From D towards DQG, one inequality at a time: ethynylsilylene (HSiCCH), (8e, 8o)

The model geometry is planar Cs, with these bond lengths in Å: Si–C1 1.84; C1–C2 1.22; Si–H1 1.50; C2–H2 1.07. Angles: Si–C1–C2 180°, C1–C2–H2 180°, H1–Si–C1 97°. H is the Coulomb Hamiltonian of 8 electrons in the 8 natural orbitals of a ¹A′ CASSCF/cc-pVDZ solution, with 10 inner orbitals (9 a′, 1 a″) kept full. This finite model is defined by its integrals in double precision, and its lower bounds say nothing about the continuum.

Orbitals (Cs labels; main atomic weights):
1 (a′): σ(C1–C2); C1 2p 34%, C2 2p 28%, C2 2s 21%
2 (a′): in-plane π(C1–C2); C1 2p 47%, C2 2p 47%
3 (a″): π(C1–C2); C1 2p 51%, C2 2p 45%
4 (a′): on Si; Si 3s 53%, Si 3p 39%
5 (a″): π on Si; Si 3p 76%, C2 2p 11%, non-valence 12%
6 (a′): in-plane π*(C1–C2); C1 2p 50%, C2 2p 48%
7 (a″): π*(C1–C2); C1 2p 47%, C2 2p 44%
8 (a′): σ*(C1–C2); C2 2s 37%, C1 2s 31%, C1 2p 17%

The determinant Φ with occupations |22220000⟩ lies at −365.7136 hartree. E is H's lowest singlet eigenvalue, in millihartree (mEh) from there, and −E will be called the correlation energy. Starting from the D lower bound, how much does each short violated inequality of type Q or G buy?

Energy bounds are rounded outwards (lower ones down, upper ones up). The gaps and percentages that follow come from the printed numbers.

⟨H⟩ is linear in the one- and two-electron density matrices (the moments), so its minimum under conditions that every state obeys is a lower bound, here certified in interval arithmetic. The minimizing moments are called the optimum. With annihilators a, occupations n = a†a and their total N, ⟨B†B⟩ ≥ 0 for any linear combination B of monomials aa (D), a†a† (Q) or a†a (G). The moments are spin-invariant, and obey the sum rules ⟨X(N − 8)⟩ = ⟨XS_z⟩ = 0 for X = 1 or a†a.

Full CI (900 ¹A′ functions) gives a state Ψ with the leading weights |22220000⟩ 0.892, |22202000⟩ 0.032, |21120110⟩ 0.014, |20220200⟩ 0.013, |22020020⟩ 0.010, |11220101⟩ 0.0052 and occupations 1.983, 1.940, 1.938, 1.912, 0.091, 0.061, 0.057, 0.018. Ψ proves E ≤ −123.02 and is numerically exact, so a lower bound's gap to that is its own slack. D gives E ≥ −4499.6, a gap of 3558% of the correlation energy, and DQG gives E ≥ −130.28 (5.9%, in 0.4 s). Each step below finds a few monomials that expose a violation in the last optimum, imposes the condition on all their combinations (a small block of its matrix), and minimizes again. Progress is given as a share of the way from D to DQG. Moments are uncertified, and those of the D optimum include the occupations 3.968, 0.301, 0.002, 3.690, 0.001, 0.006, 0.001, 0.030.

Step 1. The optimum violates G on orbitals 1 [σ(C1–C2)] and 4 [on Si]. For B = a†₁↑a₄↓, B†B = (1−n₁↑)n₄↓ = n₄↓ − n₁↑n₄↓ has the mean 0.008 in Ψ, but −5.459 in that optimum. Then E ≥ −3653.5, up by 846.1, and 19% of the way.

Step 2. The optimum violates G on orbitals 1 [σ(C1–C2)] and 5 [π on Si]. For B = a†₁↑a₅↓, B†B = (1−n₁↑)n₅↓ = n₅↓ − n₁↑n₅↓ has the mean 0.001 in Ψ, but −5.225 in that optimum. Then E ≥ −2198.3, up by 1455.2, and 53% of the way.

Step 3. The optimum violates Q on orbital 4 [on Si]. For B = a†₄↑a†₄↓, B†B = (1−n₄↑)(1−n₄↓) = 1 − n₄↑ − n₄↓ + n₄↑n₄↓ has the mean 0.040 in Ψ, but −1.652 in that optimum. Then E ≥ −1989.3, up by 209.0, and 57% of the way.

Step 4. The optimum violates G on orbitals 1 [σ(C1–C2)] and 2 [in-plane π(C1–C2)]. For B = a†₂↑a₁↑, B†B = n₁↑(1−n₂↑) = n₁↑ − n₁↑n₂↑ has the mean 0.029 in Ψ, but −1.688 in that optimum. Then E ≥ −1947.9, up by 41.4, and 58% of the way.

Step 5. The optimum violates G on orbitals 1 [σ(C1–C2)] and 2 [in-plane π(C1–C2)]. Take B₁ = a†₂↑a₁↓ and B₂ = a†₁↑a₂↓.
rounded mean of | Ψ | after step 4
B₁†B₁ = n₁↓(1−n₂↑) = n₁↓ − n₁↓n₂↑ | 0.027 | −0.002
B₂†B₂ = (1−n₁↑)n₂↓ = n₂↓ − n₁↑n₂↓ | 0.006 | −0.235
B₁†B₂ = a†₁↓a₂↑a†₁↑a₂↓ = −a†₁↑a†₁↓a₂↓a₂↑ | −0.002 | 1.059
The last column's −0.235 for B₂ is already impossible, and the cross term makes it worse. For B = B₁ − B₂, ⟨B†B⟩ = −0.002 − 0.235 − 2×1.059 = −2.355, against 0.037 in Ψ. Then E ≥ −1916.1, up by 31.8, and 59% of the way.

Step 6. The optimum violates G on orbitals 1 [σ(C1–C2)] and 4 [on Si]. Take B₁ = a†₄↑a₁↓ and B₂ = a†₁↑a₁↓.
rounded mean of | Ψ | after step 5
B₁†B₁ = n₁↓(1−n₄↑) = n₁↓ − n₁↓n₄↑ | 0.043 | 0.019
B₂†B₂ = (1−n₁↑)n₁↓ = n₁↓ − n₁↑n₁↓ | 0.006 | −0.225
B₁†B₂ = −n₁↓a†₁↑a₄↑ | 0.000 | 0.820
The last column's −0.225 for B₂ is already impossible, and the cross term makes it worse. For B = B₁ − B₂, ⟨B†B⟩ = 0.019 − 0.225 − 2×0.820 = −1.846, against 0.049 in Ψ. Then E ≥ −1885.4, up by 30.7, and 60% of the way.

Step 7. The optimum violates Q on orbitals 2 [in-plane π(C1–C2)] and 4 [on Si]. Take B₁ = a†₄↑a†₄↓ and B₂ = a†₂↑a†₂↓.
rounded mean of | Ψ | after step 6
B₁†B₁ = (1−n₄↑)(1−n₄↓) = 1 − n₄↑ − n₄↓ + n₄↑n₄↓ | 0.040 | 0.000
B₂†B₂ = (1−n₂↑)(1−n₂↓) = 1 − n₂↑ − n₂↓ + n₂↑n₂↓ | 0.015 | −0.135
B₁†B₂ = a₄↓a₄↑a†₂↑a†₂↓ = a†₂↑a†₂↓a₄↓a₄↑ | 0.003 | −0.727
The last column's −0.135 for B₂ is already impossible, and the cross term makes it worse. For B = B₁ + B₂, ⟨B†B⟩ = 0.000 − 0.135 − 2×0.727 = −1.589, against 0.061 in Ψ. Then E ≥ −1835.1, up by 50.3, and 61% of the way.

Step 8. The optimum violates G on orbitals 1 [σ(C1–C2)] and 3 [π(C1–C2)]. For B = a†₁↑a₃↑, B†B = (1−n₁↑)n₃↑ = n₃↑ − n₁↑n₃↑ has the mean 0.008 in Ψ, but −0.791 in that optimum. Then E ≥ −1805.5, up by 29.6, and 62% of the way.

Step 9. The optimum violates G on orbitals 1 [σ(C1–C2)], 3 [π(C1–C2)] and 4 [on Si]. Take B₁ = a†₁↑a₃↓ and B₂ = a†₄↑a₃↓.
rounded mean of | Ψ | after step 8
B₁†B₁ = (1−n₁↑)n₃↓ = n₃↓ − n₁↑n₃↓ | 0.006 | 0.012
B₂†B₂ = n₃↓(1−n₄↑) = n₃↓ − n₃↓n₄↑ | 0.042 | −0.053
B₁†B₂ = −n₃↓a†₄↑a₁↑ | 0.000 | 0.579
The last column's −0.053 for B₂ is already impossible, and the cross term makes it worse. For B = B₁ − B₂, ⟨B†B⟩ = 0.012 − 0.053 − 2×0.579 = −1.199, against 0.048 in Ψ. Then E ≥ −1798.0, up by 7.5, and 62% of the way.

Step 10. The optimum violates G on orbitals 3 [π(C1–C2)] and 5 [π on Si]. Take B₁ = a†₃↑a₃↓ and B₂ = a†₅↑a₃↓.
rounded mean of | Ψ | after step 9
B₁†B₁ = (1−n₃↑)n₃↓ = n₃↓ − n₃↑n₃↓ | 0.013 | −0.006
B₂†B₂ = n₃↓(1−n₅↑) = n₃↓ − n₃↓n₅↑ | 0.929 | −0.220
B₁†B₂ = −n₃↓a†₅↑a₃↑ | 0.001 | −0.630
The last column's −0.220 for B₂ is already impossible, and the cross term makes it worse. For B = B₁ + B₂, ⟨B†B⟩ = −0.006 − 0.220 − 2×0.630 = −1.486, against 0.944 in Ψ. Then E ≥ −1783.4, up by 14.6, and 62% of the way.

Some later steps, taken in the same way:
step | type | the block's lowest eigenvalue | E ≥ | of the way | gap over −E
15 | G | −0.66 | −1656.9 | 65% | 1247%
20 | G | −0.49 | −1560.6 | 67% | 1169%
30 | Q | −0.41 | −1512.5 | 68% | 1129%
40 | Q | −0.31 | −1308.0 | 73% | 963%

At step 10, withdrawing the block of step 1, 2, 3, 4, 5, 6, 7, 8, 9 or 10 would cost 254.1, 1773.4, under 0.1, under 0.1, 40.3, 25.8, 67.1, 4.2, 20.1 or 14.6 mEh. After step 40, the whole matrices still have an eigenvalue of −0.64 in Q and −2.9 in G.